Anticommutation bounds for the Kitaev–Ising model on a 6-site fragment of the square lattice

With Pauli matrices X, Y, Z on 6 sites, H is the sum of
ZᵢZⱼ − 3XᵢXⱼ on i–j = 1–2, 3–6
ZᵢZⱼ − 3YᵢYⱼ on i–j = 2–3, 5–6
−2ZᵢZⱼ on i–j = 2–5, 3–4
Bound its lowest eigenvalue E₀.

Bounds, including those on the stars' eigenvalues, are rounded outwards (lower ones down, upper ones up). Percentages come from the printed bounds.

The 10 terms alone give E₀ ≥ −4×1 − 4×3 − 2×2 = −20. If strings P anticommute in pairs, (Σ cP)² = Σ c². Split H into such groups, and add up their minima:
  Z₁Z₂ ≥ −1
  −3X₁X₂ + Z₂Z₃ ≥ −√10
  Z₃Z₆ ≥ −1
  −3X₃X₆ − 3Y₂Y₃ − 2Z₃Z₄ ≥ −√22
  Z₅Z₆ ≥ −1
  −3Y₅Y₆ − 2Z₂Z₅ ≥ −√13
So E₀ ≥ −3×1 − √10 − √22 − √13 ≥ −14.459.

Halving some terms between two groups does better:
  Z₁Z₂ ≥ −1
  −1.5X₁X₂ + Z₂Z₃ ≥ −√3.25
  −1.5X₁X₂ − 1.5Y₂Y₃ − Z₂Z₅ ≥ −√5.5
  Z₃Z₆ − 1.5Y₅Y₆ ≥ −√3.25
  −1.5X₃X₆ − 1.5Y₂Y₃ − 2Z₃Z₄ ≥ −√8.5
  −1.5X₃X₆ + Z₅Z₆ ≥ −√3.25
  −1.5Y₅Y₆ − Z₂Z₅ ≥ −√3.25
So E₀ ≥ −1 − 4×√3.25 − √5.5 − √8.5 ≥ −13.472.

Or split H into stars, each with half of each of one site's bonds. Their lowest eigenvalues are at least −2 for {1}, −3.099 for {2,3}, −1 for {4}, −2.303 for {5} and −2.68 for {6}, so E₀ ≥ −14.181.

From above, take a stabilizer state with X₁X₂ = Y₅Y₆ = Z₃Z₄ = +1 and Z₁Z₂ = Z₅Z₆ = −1. The other 5 terms average 0, as each anticommutes with one of these (Z₃Z₆ with Y₅Y₆, X₃X₆ with Z₅Z₆, Z₂Z₃ with X₁X₂, Y₂Y₃ with Z₁Z₂, Z₂Z₅ with X₁X₂). So E₀ ≤ −2×3 − 2 − 2×1 = −10.

Diagonalization certifies −11.88789 ≤ E₀ ≤ −11.88788. Relative to that upper bound, the groups are 13% off, the stars 19% and the stabilizer state 16%. A moment bound minimizes ⟨H⟩ requiring only ⟨O†O⟩ ≥ 0, for O in the span of 1 and:
  the 18 single Paulis (35 moments after symmetry): E₀ ≥ −18.675, 57% off
  the 10 terms, knowing only which anticommute (Lovász): E₀ ≥ −12.978, 9.2% off
  the terms, with their true products (38 moments): E₀ ≥ −12.557, 5.6% off
  + all strings on a site or bond (119 moments): E₀ ≥ −12.043, 1.3% off
  + products of touching terms (169 moments): E₀ ≥ −11.88789, <0.001% off
  + products of any two terms (195 moments, 0.1 s): E₀ ≥ −11.88789, <0.001% off

Uncertified means of each type of term:
term | Lovász | last relaxation | a ground state
ZZ on 1–2, 3–6 | −0.734 | −0.564 | −0.564
XX | 0.635 | 0.646 | 0.646
ZZ on 2–3, 5–6 | −0.738 | −0.528 | −0.528
YY | 0.637 | 0.621 | 0.621
ZZ on 2–5, 3–4 | 0.600 | 0.524 | 0.524